Sum-rule bounds on the Van Vleck susceptibility of HSiAs

HSiAs is linear, in the order H–Si–As along z. It has Si–H = 1.49 Å and Si–As = 2.06 Å. Ĥ is the Coulomb Hamiltonian of 8 electrons (40 more are frozen) in 8 orbitals: 11σ² 12σ² 5π⁴ of Hartree–Fock (RHF) in aug-cc-pVDZ, and the 4 virtual combinations spanning their coupled response to a magnetic field along x. Its rounded integrals define a finite-basis problem, not the continuum one. Energies are in Eh, with totals counted from E(RHF) = −2523.620 Eh. The Fock levels are 11σ −0.640 (42% on Si), 12σ −0.422 (62% on As), 5π −0.312 (61% on As), v₁ 0.041 (58% on Si), v₂ 0.185, v₃ 0.325 and v₄ 0.433. Percentages are uncertified weights of orbitals on atoms and, below, of vectors in excitations i → a of the RHF determinant (only the largest are listed).

ψ is the lowest of 480 ¹A₁ states (in C₂v). An excited state n, at ω above it, has strength s = |⟨n|L_x|ψ⟩|², with the electrons' angular momentum taken about the centre of nuclear charge. Bound ξ_xx = ½Σs/ω in atomic units, from the sums m_k = Σsωᵏ, which are expectation values in ψ, and a sharp floor under ω. Bounds are rounded outwards. Widths are taken from the printed bounds; other table entries, intermediate steps and diagnostics use unrounded values.

L_x takes ψ into 444 excited ¹B₂ states, as 37% 11σ → v₄, 20% 12σ → v₁ and 18% 11σ → v₁. The lowest (91% 12σ → v₁) has ω ≥ Δ = 0.231. Both ψ and Δ come from an untimed diagonalization, and are then verified. The sums are m₀ = 12.5754, m₁ = 6.92333, m₂ = 4.51842 and m₃ = 3.24803. Putting every ω at Δ gives Unsöld's ξ_xx ≤ ½m₀/Δ = 6.2877/0.231 ≈ 27.3. The mean is a₁ = m₁/m₀ = 0.55054, so by convexity ξ_xx ≥ 6.2877/0.55054 ≈ 11.4. With the variance b₁² = m₂/m₀ − a₁² ≈ 0.05621, the worst case is a 2×2 matrix with elements a₁, b₁ and a* that has one level at Δ. That needs a* = 0.231 + 0.05621/(0.55054 − 0.231) ≈ 0.4069, so ξ_xx ≤ 6.2877/(0.55054 − 0.05621/0.4069) ≈ 15.3. From m₃ the true element is a₂ ≈ 0.5253, and 6.2877/(0.55054 − 0.05621/0.5253) ≈ 14.17 is a lower bound again. In general the sums through m_2k fix k Lanczos steps, and ξ_xx = ½m₀/(a₁ − b₁²/(a₂ − b₂²/…)). As the derivatives of 1/ω alternate in sign, this is too low when cut off after a_k (Gauss), and too high when closed by the a* that puts a pole at Δ (Radau):
k | a_k | b_k | a* | ξ_xx ≥ | ≤ | width/middle
1 | 0.5505 | 0.2371 | 0.4069 | 11.4 | 15.3 | 29%
2 | 0.5253 | 0.2075 | 0.5944 | 14.17 | 14.75 | 4.0%
3 | 0.8482 | 0.4400 | 0.9936 | 14.55 | 14.69 | 0.96%
4 | 1.337 | 0.4689 | 0.8709 | 14.641 | 14.670 | 0.20%
5 | 1.302 | 0.5341 | 0.8931 | 14.6581 | 14.6651 | 0.048%
6 | 1.504 | 0.6890 | 1.008 | 14.6616 | 14.6639 | 0.016%

The 6 steps take 2 ms. At k = 2, Gauss puts the rounded strengths 5.95 at 0.301 and 6.62 at 0.775, and Radau 3.69 at 0.231, 5.56 at 0.575 and 3.32 at 0.864. The uncertified spectrum's main lines are 3.20 at 0.231 (91% 12σ → v₁), 1.65 at 0.633 (76% 12σ → v₄) and 3.07 at 0.770 (47% 11σ → v₄). Radau's pole at Δ gives 54% of its bound, and the real level 47% of ξ_xx. The upper side has 14% of the unrounded slack.

For comparison, coupled Hartree–Fock with all electrons and all of aug-cc-pVDZ gives ξ_xx = 17.0 (uncertified).